Ground state of 3 logarithmic charges on the interval (−1, 1) beside 3 fixed charges

3 classical unit charges move on the interval (−1, 1), with the pair energy −ln|x − x′|. Each also has the energy U(x) = −2 ln|x + 1| − (1/2) ln|x| − 5 ln|x − 1|, from a charge 2 fixed at −1, a charge 1/2 fixed at 0 and a charge 5 fixed at 1. Find the lowest energy E₀, and how many charges lie on each side of 0.

Bounds, including the cost of any other n, are rounded outwards (lower ones down, upper ones up). Gaps come from the printed bounds.

With the order fixed, and the number n of charges left of 0, every term is convex, so the energy lies above its tangent plane and a stationary point is that sector's minimum. Following Stieltjes, let y = Π(x − x_i). The force on x_i from the other mobile charges is y″/(2y′), and must equal U′ = −2/(x + 1) − (1/2)/x − 5/(x − 1). So (x³ − x)y″ + (15x² + 6x − 1)y′ vanishes at all 3 zeros of y, and is a multiple of y. The leading power fixes the factor as 51x + λ, with λ still free.

Moving 51xy to the left leaves a tridiagonal eigenvalue problem for λ:
1 ↦ −51x
x ↦ −36x² + 6x − 1
x² ↦ −19x³ + 12x² − 4x
x³ ↦ 18x³ − 9x²
The leading minors of λ minus this matrix, by the three-term recursion, are
λ
λ² − 6λ − 51
λ³ − 18λ² − 123λ + 612
λ⁴ − 36λ³ + 30λ² + 3852λ − 2295

The last has 4 real roots. Each gives a y with a different n, as isolating its zeros in interval arithmetic shows, so every sector is covered. Σx and E use the unrounded zeros.
λ | Σx | zeros | n | E, at least
−9.2 | −1.432 | −0.77, −0.491, −0.171 | 3 | 3.3214
0.595 | −0.916 | −0.737, −0.405, 0.226 | 2 | 3.070907
13.464 | −0.239 | −0.67, 0.083, 0.348 | 1 | 5.0346
31.14 | 0.692 | 0.042, 0.202, 0.447 | 0 | 10.0458
Each sector attains its E, so 3.070907 ≤ E₀ ≤ 3.070908, with n = 2. Any other n costs at least 0.25 more. For n = 2, y ≈ x³ + 0.9161x² + 0.04021x − 0.06759.

Cluster bounds, for comparison. Averaging over all subsets of m charges, E is 6/(m(m − 1)) times the mean energy of a subset in the weaker field tU, with t = (m − 1)/2. The same equation gives a subset's minimum. The last column is the gap per pair, relative to the unit coupling.
m | t | best positions | minimum | factor | lower bound | gap
2 | 1/2 | −0.732, −0.216 | 0.82076 | 3 | 2.462 | 20%